Delsarte–Yudin bounds for 282 particles on the sphere S² with the Yukawa repulsion exp(−20r)/r

N = 282 classical particles lie on the unit sphere in ℝ³, and r is the chord between two. The energy E sums exp(−20r)/r over all 39621 pairs, and E₀ is its minimum.

Bounds are rounded outwards (lower ones down, upper ones up). Gaps come from the printed bounds, and shares of the gap are rounded so that they add up.

Write exp(−20r)/r as f(t), with t = x·y = 1 − r²/2. The zonal polynomials of S² are P₁ = t, P₂ = (3t² − 1)/2, P₃ = (5t³ − 3t)/2, P₄ = (35t⁴ − 30t² + 3)/8, P₅ = (63t⁵ − 70t³ + 15t)/8, P₆ = (231t⁶ − 315t⁴ + 105t² − 5)/16, P₇ = (429t⁷ − 693t⁵ + 315t³ − 35t)/16, … By the addition theorem, each structure factor S_k = 1 + (1/141) Σ_pairs P_k(t) is a sum of squares. For h = Σ c_k P_k,
E = 39762 c₀ − 141 h(1) + Σ_pairs (f − h) + 141 Σ_(k≥1) c_k S_k,
so E₀ ≥ 39762 c₀ − 141 h(1) if h ≤ f and c₁, c₂, … ≥ 0.

Where should h touch f? The uniform moments are ⟨t^j⟩ = 0, 1/3, 0, 1/5, 0, 1/7, 0, 1/9, 0, … If S₁ to S_m vanished, a particle's 281 partners would have Σ t^j = 282⟨t^j⟩ − 1 = −1, 93, −1, 277/5, −1, 275/7, −1, 91/3, −1, … up to j = m. Rule m, the Gauss or Radau quadrature for these sums, puts w partners at each root t of a polynomial. As f's derivatives are nonnegative, its Hermite interpolant there is an h ≤ f. Each has c_k ≥ 0, and proves E₀ ≥ 141 Σ w f. The last column is the rule's own 1 + Σ w P_(m+1)(t), which no real configuration can make negative. The table skips some m, and its entries are calculated from the unrounded t and w.
m | polynomial | t (w) | f(t) | lower bound | S_(m+1)
1 | 281t + 1 | −0.004 (281) | 3.493×10⁻¹³ | 1×10⁻⁸ | −139
2 | (t + 1)(70t − 23) | −1 (70.25), 0.329 (210.75) | 2.1×10⁻¹⁸, 7.424×10⁻¹¹ | 2×10⁻⁶ | −154
3 | 139t² + t − 46 | −0.579 (140.49), 0.572 (140.51) | 2.1×10⁻¹⁶, 9.872×10⁻⁹ | 0.0001 | −108
4 | (t + 1)(115t² − 45t − 23) | −1 (31.22), −0.292 (143.99), 0.684 (105.79) | 2.1×10⁻¹⁸, 6.7×10⁻¹⁵, 1.556×10⁻⁷ | 0.002 | −116
7 | 4655t⁴ + 70t³ − 3960t² − 30t + 393 | −0.862 (48.86), −0.342 (91.6), 0.335 (91.61), 0.854 (48.93) | 9.0×10⁻¹⁸, 3.6×10⁻¹⁵, 8.322×10⁻¹¹, 3.781×10⁻⁵ | 0.2 | −80
19 | degree 10 | −0.974 (9.35), −0.866 (20.95), …, 0.670 (30.74), 0.855 (21.04), 0.965 (9.85) | 2.8×10⁻¹⁸, 8.6×10⁻¹⁸, …, 1.077×10⁻⁷, 3.870×10⁻⁵, 0.01836 | 25.6 | −48
30 | degree 16 | −1 (1.06), −0.973 (6.48), …, 0.821 (15.19), 0.914 (10.83), 0.974 (6.12) | 2.1×10⁻¹⁸, 2.8×10⁻¹⁸, …, 1.074×10⁻⁵, 0.0005966, 0.04616 | 40.76 | −11
31 | degree 16 | −0.990 (3.47), −0.950 (7.98), …, 0.822 (15.05), 0.914 (10.78), 0.974 (6.11) | 2.3×10⁻¹⁸, 3.6×10⁻¹⁸, …, 1.107×10⁻⁵, 0.0006033, 0.04626 | 40.79 | 12
At m = 32, the rule has a root outside (−1, 1). Rule 31 has S₃₃ = 42, S₃₄ = −13, S₃₅ = −16, S₃₆ = 4.3, S₃₇ = −5.1.

Rule 31 violates S₃₄ ≥ 0. Linear programs go further, with h ≤ f proved in interval arithmetic.
degree | k > 31 held at S_k ≈ 0 | nearest shells t (w) with w ≥ 0.01, uncertified | lower bound | next S_k ≤ −0.002 (k ≤ 64) | seconds
34 | 34 | 0.822 (15.04), 0.914 (10.77), 0.974 (6.11) | 40.79 | S₃₅ = −28 | 0.3
35 | 34, 35 | 0.822 (15.01), 0.914 (10.76), 0.974 (6.11) | 40.80 | S₃₆ = −27 | 0.3
36 | 34, 35, 36 | 0.823 (14.95), 0.914 (10.75), 0.974 (6.11) | 40.80 | S₃₇ = −30 | 0.3
37 | 34, 35, 36, 37 | 0.823 (14.85), 0.914 (10.72), 0.974 (6.1) | 40.81 | S₃₈ = −28 | 0.4
64 | 33, 34, 35, 36, 37, 38, 39, 40, 41, 42, 43, 44, 45, 46, 47, 48, 49, 50, 51, 52, 53, 56, 57, 58, 59, 60, 61, 62, 63 | 0.899 (5.82), 0.924 (5.84), 0.974 (5.94) | 41.184 | – | 0.7

The best of 201 numerical descents has, numerically, the point group C1, 282 inequivalent sites and the Delaunay coordinations 5 (×16), 6 (×262), 7 (×4), with t from −1 to 0.979. Its verified energy gives 41.184 ≤ E₀ ≤ 42.074. Relative to the upper bound, the gap is 100% at degree 1, 100% at 2, 100% at 3, 100% at 4, 100% at 7, 39% at 19, 3.1% at 30, 3.1% at 31, 3.1% at 34, 3.0% at 35, 3.0% at 36, 3.0% at 37 and 2.1% at 64.

Of the remaining gap of 0.890, Σ (f − h) supplies 51.6% (all shares are uncertified, and from unrounded values). Here the trial's pairs are assigned to the relaxed optimum's nearest shell in t, for the first 7 of 30:
r | partners, relaxed | partners, trial | share of gap
0.226 | 5.94 | 5.96 | 48.0%
0.390 | 5.84 | 6.1 | 2.6%
0.450 | 5.82 | 5.66 | 0.4%
0.591 | 11.4 | 11.28 | 0.4%
0.671 | 5.75 | 6.34 | 0.1%
0.783 | 14.8 | 14.09 | 0.1%
0.868 | 6.07 | 7.48 | under 0.1%
The S_k supply 48.4%, with 31.6% from those that the next table leaves out. Forbidding P_k at degree 64 adds the last column to the relative gap. A 0 means zero within the solvers' tolerance.
k | c_k | relaxed S_k | trial S_k | share of gap | loss
1 | 0.00864 | 0 | 1.1×10⁻⁵ | under 0.1% | 98%
2 | 0.0141 | 0 | 0.00050 | 0.1% | 98%
27 | 0.00117 | 0 | 0.15 | 2.9% | 3.9%
29 | 0.000289 | 0 | 0.32 | 1.5% | 0.87%
30 | 8.59×10⁻⁵ | 0 | 5.1 | 6.9% | 0.078%
31 | 0 | 14 | 11 | 0% | 0
32 | 0 | 13 | 4.4 | 0% | 0
33 | 5.78×10⁻⁵ | 0 | 2.3 | 2.1% | 0.14%
34 | 0.000149 | 0 | 1.4 | 3.3% | 0.59%

No slack term can exceed the gap, so a ground state has every r ≥ 0.1 (by interval bounds on the last f − h; the trial's least is 0.205).